Bazley against Temple for (Σ⁻, p̄, ²⁰Ne)

With rounded mass ratios and Coulomb forces alone, (Σ⁻, p̄, ²⁰Ne) has masses 5/4, 1 and 20 and charges −1, −1 and 10. In the 3D continuum (ħ = 1),
H = 0.4p₁² + p₂²/2 + p₃²/40 + 1/r₁₂ − 10/r₁₃ − 10/r₂₃.
E is the bottom of the spectrum at zero total momentum.

Final and intermediate bounds are rounded outwards (lower ones down, upper ones up), with the masses around a fixed centre rounded up. Gaps come from the printed bounds.

1. Bazley's projection. Since p₃² = (p₁ + p₂)² = p₁²/5 − p₂²/4 + (5/4)(0.8p₁ + p₂)², the kinetic energy is at least that of masses 1.24 and 1.02 around a fixed centre. Without 1/r₁₂ the ground state is exp(−12.4r₁₃ − 10.2r₂₃), at −62 − 51 = −113, and the next level is 153/4 higher. That alone gives E ≥ −113. The bare ground state has ⟨r₁₂⟩ = 3/24.8 + 3/20.4 − (3·12.4² + 7·12.4·10.2 + 3·10.2²)/(2·22.6³) ≤ 0.1962, so by Cauchy–Schwarz 1/r₁₂ is at least 1/0.1962 times its projector. That lifts this one state and leaves the next level where it is.
E ≥ −113 + min(1/0.1962, 153/4) ≥ −107.904. It also shows that H's second level is at least −74.75.

2. Unscreened exponents. For ψ = exp(−11.8r₁₃ − 9.52r₂₃),
Hψ/ψ = −106.75796 + 0.03/r₁₃ − 0.004/r₂₃ + 1/r₁₂ − 5.6168·cos θ, with θ the angle at 3.
1/r₁₃ has mean and standard deviation 11.8, and 1/r₂₃ has 9.52; cos θ has mean 0 and variance 1/3. These are independent. Particle 2's cloud has the potential 1/r − (9.52 + 1/r)e^(−19.04r), and ⟨1/r₁₂²⟩ = ∫k dk/((1 + k²/556.96)(1 + k²/362.5216))².
⟨1/r₁₂⟩ = 11.8·9.52·(11.8² + 3·11.8·9.52 + 9.52²)/21.32³ ≈ 6.57124
⟨1/r₁₂²⟩ = 2·112.336²·229.8704/48.6096² − 8·112.336⁴·ln(11.8/9.52)/48.6096³ ≈ 73.8646, so Var(1/r₁₂) ≈ 30.683
⟨1/(r₁₂r₁₃)⟩ = 11.8²·9.52·30.84/21.32² ≈ 89.9375, so their covariance is about 12.397
⟨1/(r₁₂r₂₃)⟩ = 9.52²·11.8·33.12/21.32² ≈ 77.9241, so their covariance is about 15.366
⟨cos θ/r₁₂⟩ = 112.336²/21.32³ ≈ 1.3022
H's mean is −106.75796 + 0.03·11.8 − 0.004·9.52 + 6.57124, between −99.871 and −99.870, so E ≤ −99.870. Its variance, about (0.03·11.8)² + (0.004·9.52)² + 5.6168²/3 + 30.683 + 0.06·12.397 − 0.008·15.366 − 11.2336·1.3022, is at most 27.32.
Temple's inequality, mean − variance/(second level − mean), gives E ≥ −99.871 − 27.32/(99.870 − 74.75) ≥ −100.959.

3. Screened exponents. For ψ = exp(−11.5r₁₃ − 9r₂₃),
Hψ/ψ = −98.73125 − 0.225/r₁₃ − 0.55/r₂₃ + 1/r₁₂ − 5.175·cos θ.
1/r₁₃ has mean and standard deviation 11.5, and 1/r₂₃ has 9.
⟨1/r₁₂⟩ = 11.5·9·(11.5² + 3·11.5·9 + 9²)/20.5³ ≈ 6.29220
⟨1/r₁₂²⟩ = 2·103.5²·213.25/51.25² − 8·103.5⁴·ln(11.5/9)/51.25³ ≈ 67.7712, so Var(1/r₁₂) ≈ 28.179
⟨1/(r₁₂r₁₃)⟩ = 11.5²·9·29.5/20.5² ≈ 83.5512, so their covariance is about 11.191
⟨1/(r₁₂r₂₃)⟩ = 9²·11.5·32/20.5² ≈ 70.9292, so their covariance is about 14.299
⟨cos θ/r₁₂⟩ = 103.5²/20.5³ ≈ 1.2434
H's mean is −98.73125 − 0.225·11.5 − 0.55·9 + 6.29220, between −99.977 and −99.976, so E ≤ −99.976. Its variance, about (0.225·11.5)² + (0.55·9)² + 5.175²/3 + 28.179 − 0.45·11.191 − 1.1·14.299 − 10.35·1.2434, is at most 34.67.
Temple's inequality gives E ≥ −99.977 − 34.67/(99.976 − 74.75) ≥ −101.352.

4. Retuned exponents, aimed at Temple's bound. For ψ = exp(−11.7r₁₃ − 9.4r₂₃),
Hψ/ψ = −104.56725 − 0.055/r₁₃ − 0.13/r₂₃ + 1/r₁₂ − 5.499·cos θ.
1/r₁₃ has mean and standard deviation 11.7, and 1/r₂₃ has 9.4.
⟨1/r₁₂⟩ = 11.7·9.4·(11.7² + 3·11.7·9.4 + 9.4²)/21.1³ ≈ 6.49992
⟨1/r₁₂²⟩ = 2·109.98²·225.25/48.53² − 8·109.98⁴·ln(11.7/9.4)/48.53³ ≈ 72.2763, so Var(1/r₁₂) ≈ 30.027
⟨1/(r₁₂r₁₃)⟩ = 11.7²·9.4·30.5/21.1² ≈ 88.1525, so their covariance is about 12.103
⟨1/(r₁₂r₂₃)⟩ = 9.4²·11.7·32.8/21.1² ≈ 76.1641, so their covariance is about 15.065
⟨cos θ/r₁₂⟩ = 109.98²/21.1³ ≈ 1.2876
H's mean is −104.56725 − 0.055·11.7 − 0.13·9.4 + 6.49992, between −99.933 and −99.932, so E ≤ −99.932. Its variance, about (0.055·11.7)² + (0.13·9.4)² + 5.499²/3 + 30.027 − 0.11·12.103 − 0.26·15.065 − 10.998·1.2876, is at most 22.61.
Temple's inequality gives E ≥ −99.933 − 22.61/(99.932 − 74.75) ≥ −100.831.

Result: −100.831 ≤ E ≤ −99.976. Relative to the trial state's total binding, 99.976, the gaps are 13.0% (no repulsion), 7.9% (Bazley), 0.98% (Temple, unscreened exponents), 1.4% (Temple, screened exponents) and 0.86% (Temple, retuned exponents). A large basis gives −100.034 (uncertified), 0.797 above the lower bound and 0.058 below the upper. By Eckart's inequality, the ground state's weight in exp(−11.5r₁₃ − 9r₂₃) is at least (99.976 − 74.75)/(100.831 − 74.75) ≥ 0.967.